A sum of squares for a compass model on the complete bipartite graph of 2 + 4 sites

Each site has a spin ½ with Pauli matrices X, Y, Z, and a string is a product of these. Enclose the lowest eigenvalue E₀ of
  (a) H = X₁X₃ + Z₁Z₄ + X₁X₅ + Y₁Y₆ + Z₂Z₃ + X₂X₄ + Y₂Y₅ + X₂X₆
  (b) H = 3X₁X₃ + 3Y₁Y₄ − Z₁Z₅ + 3Z₁Z₆ + 3Y₂Y₃ + 3Z₂Z₄ − X₂X₅ + 3X₂X₆

Bounds are rounded outwards (lower ones down, upper ones up). Unless stated otherwise, percentages come from the rounded numbers as printed.

(a) Giving each term its own lowest eigenvalue, E₀ ≥ −8. The aim is to write the energy as a constant plus squares A†A, whose means cannot be negative. H is unchanged by the site permutation (1 2)(3 4)(5 6). Average the ground state over the group that this generates, and write ≃ between operators that then have equal means. Then H ≃ 2X₁X₃ + 2Z₁Z₄ + 2X₁X₅ + 2Y₁Y₆. In A†A, two strings with real coefficients leave a cross term only if they commute, and a relative factor i reverses that. Take
  A₁ = X₁X₃ + X₁X₅ + 2X₄X₆
    A₁² = 6 + 2X₃X₅ + 4X₁X₃X₄X₆ + 4X₁X₄X₅X₆
  A₂ = 5 + 2X₁X₃ + 2Z₁Z₄ + 2X₁X₅ + 2Y₁Y₆ − X₄X₆
    A₂² = 42 + 20X₁X₃ + 20Z₁Z₄ + 20X₁X₅ + 20Y₁Y₆ − 10X₄X₆ + 8X₃X₅ − 4X₁X₃X₄X₆ − 4X₁X₄X₅X₆ ≃ 42 + 20X₁X₃ + 20Z₁Z₄ + 20X₁X₅ + 20Y₁Y₆ − 2X₃X₅ − 4X₁X₃X₄X₆ − 4X₁X₄X₅X₆
Let W = A₁² + A₂², and compare it with the energy term by term:
operator | coefficient in W | in 10H
X₁X₃ | 20 | 20
Z₁Z₄ | 20 | 20
X₁X₅ | 20 | 20
Y₁Y₆ | 20 | 20
X₃X₅ | 2 − 2 = 0 | 0
X₁X₃X₄X₆ | 4 − 4 = 0 | 0
X₁X₄X₅X₆ | 4 − 4 = 0 | 0
1 | 6 + 42 = 48 | 0
So 10H ≃ W − 48. As ⟨W⟩ ≥ 0, E₀ ≥ −24/5 = −4.8.

For an upper bound, take these blocks side by side (unnormalized, with Z = 1 on ↑):
  3|↑↑↑⟩ − 2|↑↑↓⟩ − 4|↑↓↑⟩ + 3|↑↓↓⟩ − 3|↓↑↑⟩ + 4|↓↑↓⟩ + 2|↓↓↑⟩ − 3|↓↓↓⟩ on sites 1, 4 and 6, with ⟨X₁⟩ = −17/19, ⟨X₄⟩ = ⟨X₆⟩ = −18/19, ⟨Y₁Y₆⟩ = ⟨Z₁Z₄⟩ = −6/19
  3|↑↑↑⟩ + 2|↑↑↓⟩ + 4|↑↓↑⟩ + 3|↑↓↓⟩ + 3|↓↑↑⟩ + 4|↓↑↓⟩ + 2|↓↓↑⟩ + 3|↓↓↓⟩ on sites 2, 3 and 5, with ⟨X₂⟩ = 17/19, ⟨X₃⟩ = ⟨X₅⟩ = 18/19, ⟨Y₂Y₅⟩ = ⟨Z₂Z₃⟩ = −6/19
A term's mean is the product of its parts' means in the blocks. This gives ⟨H⟩ = (−17/19)·(18/19) − 6/19 + (−17/19)·(18/19) − 6/19 − 6/19 + (17/19)·(−18/19) − 6/19 + (17/19)·(−18/19) = −1680/361 ≤ −4.6537.

Hence −4.8 ≤ E₀ ≤ −4.6537, a gap of 3.1% of the trial energy's depth below the spectrum's mean (at 0). Numerically (uncertified) E₀ ≈ −4.6858, so the lower bound has 78% of the slack. Of the unrounded lower bound's slack in the ground state, in shares rounded to add up, the squares in turn hold 25%, 75%.

(b) Term by term, E₀ ≥ −20. Take
  A₁ = 5 − 2Z₁Z₅ + 9X₂X₆ + 2iZ₁X₂Y₅ + 5iZ₂Y₃X₆ − 5iY₂Z₄X₆ − X₅X₆
    A₁†A₁ = 165 − 20Z₁Z₅ + 90X₂X₆ − 10X₅X₆ − 32Z₁X₂Z₅X₆ − 26X₂X₅ + 90Y₂Y₃ + 90Z₂Z₄
  A₂ = 9Z₁Z₅ + 2X₂X₆ + 5iY₁X₃Z₅ − 5iX₁Y₄Z₅ + 5Z₅Z₆
    A₂†A₂ = 160 + 36Z₁X₂Z₅X₆ + 90X₁X₃ + 90Y₁Y₄ + 90Z₁Z₆
  A₃ = 5 − 4Z₁Z₅ + 2iZ₁X₂Y₅ + 4X₅X₆
    A₃†A₃ = 61 − 40Z₁Z₅ + 40X₅X₆ − 16X₂X₅ − 16Z₁X₂Z₅X₆
Let W = 4A₁†A₁ + 4A₂†A₂ + A₃†A₃:
operator | in W | in 120H
X₁X₃ | 4·90 = 360 | 360
Y₁Y₄ | 4·90 = 360 | 360
Z₁Z₅ | 4·(−20) − 40 = −120 | −120
Z₁Z₆ | 4·90 = 360 | 360
Y₂Y₃ | 4·90 = 360 | 360
Z₂Z₄ | 4·90 = 360 | 360
X₂X₅ | 4·(−26) − 16 = −120 | −120
X₂X₆ | 4·90 = 360 | 360
X₅X₆ | 4·(−10) + 40 = 0 | 0
Z₁X₂Z₅X₆ | 4·(−32) + 4·36 − 16 = 0 | 0
1 | 4·165 + 4·160 + 61 = 1361 | 0
So 120H = W − 1361. Thus E₀ ≥ −1361/120 ≥ −11.3417.

For an upper bound, take these blocks side by side:
  4|↑↑↓⟩ − 4i|↑↓↓⟩ − |↓↑↑⟩ + i|↓↑↓⟩ + i|↓↓↑⟩ − |↓↓↓⟩ on sites 1, 3 and 4, with ⟨Z₁⟩ = 7/9, ⟨Y₃⟩ = ⟨Z₄⟩ = −8/9, ⟨X₁X₃⟩ = ⟨Y₁Y₄⟩ = −4/9
  −i|↑↑↑⟩ + 7|↑↑↓⟩ − |↑↓↑⟩ − 2|↓↑↑⟩ + 3i|↓↑↓⟩ + |↓↓↓⟩ on sites 2, 5 and 6, with ⟨Y₂⟩ = 38/65, ⟨Z₂⟩ = 37/65, ⟨Z₅⟩ = 61/65, ⟨Z₆⟩ = −53/65, ⟨X₂X₅⟩ = 18/65, ⟨X₂X₆⟩ = −36/65
This gives ⟨H⟩ = 3·(−4/9) + 3·(−4/9) − (7/9)·(61/65) + 3·(7/9)·(−53/65) + 3·(38/65)·(−8/9) + 3·(37/65)·(−8/9) − 18/65 + 3·(−36/65) = −6034/585 ≤ −10.3145.

Hence −11.3417 ≤ E₀ ≤ −10.3145, a gap of 10% of the trial energy's depth below the spectrum's mean (at 0). Numerically E₀ ≈ −11.3137, so the upper bound has 97% of the slack. The squares hold 77%, 8%, 15%.